An atom without the Pauli principle: 11 bosons around a charge 11

In atomic units and in the continuum, eleven bosons of unit mass around a fixed charge 11 have H = Σ (pᵢ²/2 − 11/rᵢ) + Σ 1/rᵢⱼ, with 55 pairs. Bound the lowest energy E.

Final and intermediate bounds are rounded outwards (lower ones down, upper ones up), with their coefficients rounded in the safe direction. Gaps and percentages come from the printed numbers.

1. No repulsion. All 11 can be in 1s, so E ≥ −11·11²/2 = −665.5.

2. Pair projections. Let Pᵢ project particle i on e^(−11r), outside which its energy is at least −121/8. Two particles in e^(−11r) have ⟨r₁₂⟩ = 35/176, so by Cauchy–Schwarz 1/rᵢⱼ ≥ (176/35)PᵢPⱼ. With n = Σ Pᵢ,
H ≥ −1331/8 − 363n/8 + (88/35)n(n − 1).
Raising n lowers this while n < 1155/128, so the worst n is 10: E ≥ −1331/8 − 1815/4 + 1584/7 = −22055/56 ≥ −393.9.

3. Onsager's inequality with a fitted potential. The kernel (1 − e^(−μr))/r < 1/r is positive definite, and completing its square about a potential u(r)/r with u(0) = 0 gives Σ 1/rᵢⱼ ≥ Σ u(rᵢ)/rᵢ − ½∫(u′² + u″²/μ²)dr − 11μ/2. Choose a positive orbital φ with the cusp 11, and read off the Φ = u/r that makes it the ground state of p²/2 − 11/r + Φ. The rows are at and near φ's optimized power.
For φ = y·e^(−7r) with y = 1/(1 + 4r), the level is −24.5 and Φ = 44y + 16y². Then u′ = 28y² + 32y³, u″ = −4(56y³ + 96y⁴) and dr = −dy/(4y²), so
∫u′² = (28²/3 + 28·16 + 0.8·16²)/4 ≤ 228.6, ∫u″² = 4·(0.8·28² + 4·28·16 + 36·16²/7) ≤ 14950,
and μ = 14 gives E ≥ −11·24.5 − 228.6/2 − 14950/(2·14²) − 77 ≥ −499.0.
For φ = y²·e^(−5r) with y = 1/(1 + 3r), the level is −12.5 and Φ = 48y + 27y². Then u′ = 21y² + 54y³, u″ = −3(42y³ + 162y⁴) and dr = −dy/(3y²), so
∫u′² = (21²/3 + 21·27 + 0.8·27²)/3 = 432.4, ∫u″² = 3·(0.8·21² + 4·21·27 + 36·27²/7) ≤ 19110,
and μ = 15 gives E ≥ −11·12.5 − 432.4/2 − 19110/(2·15²) − 82.5 ≥ −478.7.

4. A trial state. All 11 in e^(−ζr), where ⟨1/r₁₂⟩ = 5ζ/8, have ⟨H⟩ = 11ζ²/2 − 121ζ + 275ζ/8. At ζ = 63/8, E ≤ −11·(63/8)²/2 = −43659/128 ≤ −341.0.

Result: −393.9 ≤ E ≤ −341.0. Relative to the trial energy's rise above step 1, 324.5, the gaps are 16.3% (pair projections) and 42.4% (Onsager, fitted orbital). The best product state has −349.3 (uncertified), 44.6 above the lower bound and 8.3 below the upper. For the power 2, the terms in μ come to about 125.0, or 90.8% of that bound's gap of 137.7.

Second case. Eleven bosons of unit mass around a fixed charge 14 have H = Σ (pᵢ²/2 − 14/rᵢ) + Σ 1/rᵢⱼ, with 55 pairs.

1. No repulsion. All 11 can be in 1s, so E ≥ −11·14²/2 = −1078.

2. Pair projections. Let Pᵢ project particle i on e^(−14r), outside which its energy is at least −49/2. Two particles in e^(−14r) have ⟨r₁₂⟩ = 5/32, so by Cauchy–Schwarz 1/rᵢⱼ ≥ 6.4PᵢPⱼ. With n = Σ Pᵢ,
H ≥ −539/2 − 147n/2 + 3.2n(n − 1).
Raising n lowers this while n < 735/64, so the worst n is 11: E ≥ −539/2 − 1617/2 + 352 = −726.

3. Onsager's inequality with a fitted potential. The kernel (1 − e^(−μr))/r < 1/r is positive definite, and completing its square about a potential u(r)/r with u(0) = 0 gives Σ 1/rᵢⱼ ≥ Σ u(rᵢ)/rᵢ − ½∫(u′² + u″²/μ²)dr − 11μ/2.
For φ = y^0.7·e^(−9.8r) with y = 1/(1 + 6r), the level is −48.02 and Φ = 66.36y + 21.42y². Then u′ = 44.94y² + 42.84y³, u″ = −6(89.88y³ + 128.52y⁴) and dr = −dy/(6y²), so
∫u′² = (44.94²/3 + 44.94·21.42 + 0.8·21.42²)/6 ≤ 333.9, ∫u″² = 6·(0.8·44.94² + 4·44.94·21.42 + 36·21.42²/7) ≤ 46960,
and μ = 20 gives E ≥ −11·48.02 − 333.9/2 − 46960/(2·20²) − 110 ≥ −863.9.
For φ = y^1.4·e^(−8.4r) with y = 1/(1 + 4r), the level is −35.28 and Φ = 69.44y + 26.88y². Then u′ = 42.56y² + 53.76y³, u″ = −4(85.12y³ + 161.28y⁴) and dr = −dy/(4y²), so
∫u′² = (42.56²/3 + 42.56·26.88 + 0.8·26.88²)/4 ≤ 581.5, ∫u″² = 4·(0.8·42.56² + 4·42.56·26.88 + 36·26.88²/7) ≤ 38970,
and μ = 20 gives E ≥ −11·35.28 − 581.5/2 − 38970/(2·20²) − 110 ≥ −837.6.
For φ = y³·e^(−5.6r) with y = 1/(1 + 2.8r), the level is −15.68 and Φ = 70.56y + 47.04y². Then u′ = 23.52y² + 94.08y³, u″ = −2.8(47.04y³ + 282.24y⁴) and dr = −dy/(2.8y²), so
∫u′² = (23.52²/3 + 23.52·47.04 + 0.8·47.04²)/2.8 ≤ 1094, ∫u″² = 2.8·(0.8·23.52² + 4·23.52·47.04 + 36·47.04²/7) ≤ 45500,
and μ = 20 gives E ≥ −11·15.68 − 1094/2 − 45500/(2·20²) − 110 ≥ −886.4.

4. A trial state. All 11 in e^(−ζr), where ⟨1/r₁₂⟩ = 5ζ/8, have ⟨H⟩ = 11ζ²/2 − 154ζ + 275ζ/8. At ζ = 87/8, E ≤ −11·(87/8)²/2 = −83259/128 ≤ −650.4.

Result: −726 ≤ E ≤ −650.4. Relative to the trial energy's rise above step 1, 427.6, the gaps are 17.7% (pair projections) and 43.8% (Onsager, fitted orbital). The best product state has −658.4 (uncertified). For the power 1.4, the terms in μ come to about 158.7, or 84.8% of that bound's gap of 187.2.

Third case. Eleven bosons of unit mass around a fixed charge 16 have H = Σ (pᵢ²/2 − 16/rᵢ) + Σ 1/rᵢⱼ, with 55 pairs.

1. No repulsion. All 11 can be in 1s, so E ≥ −11·16²/2 = −1408.

2. Pair projections. Let Pᵢ project particle i on e^(−16r), outside which its energy is at least −32. Two particles in e^(−16r) have ⟨r₁₂⟩ = 35/256, so by Cauchy–Schwarz 1/rᵢⱼ ≥ (256/35)PᵢPⱼ. With n = Σ Pᵢ,
H ≥ −352 − 96n + (128/35)n(n − 1).
Raising n lowers this while n < 105/8, so the worst n is 11: E ≥ −352 − 1056 + 2816/7 = −7040/7 ≥ −1005.8.

3. Hulthén screening. With v = δ/(e^(δr) − 1), 11 bosons in the potential −16v have at least S = −(11/2)(16 − δ/2)² = −1408 + 88δ − 11δ²/8. A cloud with potential Q(1/r − v) turns p²/2 − 16/r into Q/16 of the screened operator plus 1 − Q/16 of the bare one, and each is filled separately. The kernel w = 1/r − v has a positive Fourier transform (Mathieu's inequality), and w(0) = δ/2. So the w-energy of 11 unit charges and a central −Q, self-energies included, isn't negative: Σ 1/rᵢⱼ ≥ QΣ w(rᵢ) − (11 + Q²)δ/4. The rows show the best Q from a scan of integers, and a few others.
Q = 5: E ≥ (5/16)S − (11/16)·1408 − (11/4 + 25/4)δ ≥ −1408 + 18.5δ − 0.4297δ², at least −1209.0 for δ = 22.
Q = 8: E ≥ (1/2)S − (1/2)·1408 − (11/4 + 64/4)δ ≥ −1408 + 25.25δ − 0.6875δ², at least −1176.3 for δ = 18.
Q = 11: E ≥ (11/16)S − (5/16)·1408 − (11/4 + 121/4)δ ≥ −1408 + 27.5δ − 0.9454δ², at least −1208.3 for δ = 15.

4. Onsager's inequality with a fitted potential. The kernel (1 − e^(−μr))/r < 1/r is positive definite, and completing its square about a potential u(r)/r with u(0) = 0 gives Σ 1/rᵢⱼ ≥ Σ u(rᵢ)/rᵢ − ½∫(u′² + u″²/μ²)dr − 11μ/2.
For φ = y^0.6·e^(−11.8r) with y = 1/(1 + 7r), the level is −69.62 and Φ = 78.96y + 23.52y². Then u′ = 55.44y² + 47.04y³, u″ = −7(110.88y³ + 141.12y⁴) and dr = −dy/(7y²), so
∫u′² = (55.44²/3 + 55.44·23.52 + 0.8·23.52²)/7 ≤ 395.9, ∫u″² = 7·(0.8·55.44² + 4·55.44·23.52 + 36·23.52²/7) ≤ 73640,
and μ = 24 gives E ≥ −11·69.62 − 395.9/2 − 73640/(2·24²) − 132 ≥ −1159.7.
For φ = y^1.1·e^(−10.5r) with y = 1/(1 + 5r), the level is −55.125 and Φ = 85.25y + 28.875y². Then u′ = 56.375y² + 57.75y³, u″ = −5(112.75y³ + 173.25y⁴) and dr = −dy/(5y²), so
∫u′² = (56.375²/3 + 56.375·28.875 + 0.8·28.875²)/5 ≤ 670.9, ∫u″² = 5·(0.8·56.375² + 4·56.375·28.875 + 36·28.875²/7) ≤ 66710,
and μ = 23 gives E ≥ −11·55.125 − 670.9/2 − 66710/(2·23²) − 126.5 ≥ −1131.4.
For φ = y²·e^(−9.2r) with y = 1/(1 + 3.4r), the level is −42.32 and Φ = 85.68y + 34.68y². Then u′ = 51y² + 69.36y³, u″ = −3.4(102y³ + 208.08y⁴) and dr = −dy/(3.4y²), so
∫u′² = (51²/3 + 51·34.68 + 0.8·34.68²)/3.4 ≤ 1059, ∫u″² = 3.4·(0.8·51² + 4·51·34.68 + 36·34.68²/7) ≤ 52160,
and μ = 20 gives E ≥ −11·42.32 − 1059/2 − 52160/(2·20²) − 110 ≥ −1170.3.

5. A trial state. All 11 in e^(−ζr), where ⟨1/r₁₂⟩ = 5ζ/8, have ⟨H⟩ = 11ζ²/2 − 176ζ + 275ζ/8. At ζ = 103/8, E ≤ −11·(103/8)²/2 ≤ −911.7.

Result: −1005.8 ≤ E ≤ −911.7. Relative to the trial energy's rise above step 1, 496.3, the gaps are 19.0% (pair projections), 53.3% (Onsager, Hulthén cloud) and 44.3% (Onsager, fitted orbital). The best product state has −919.6 (uncertified). For the power 1.1, the terms in μ come to about 189.6, or 86.3% of that bound's gap of 219.7.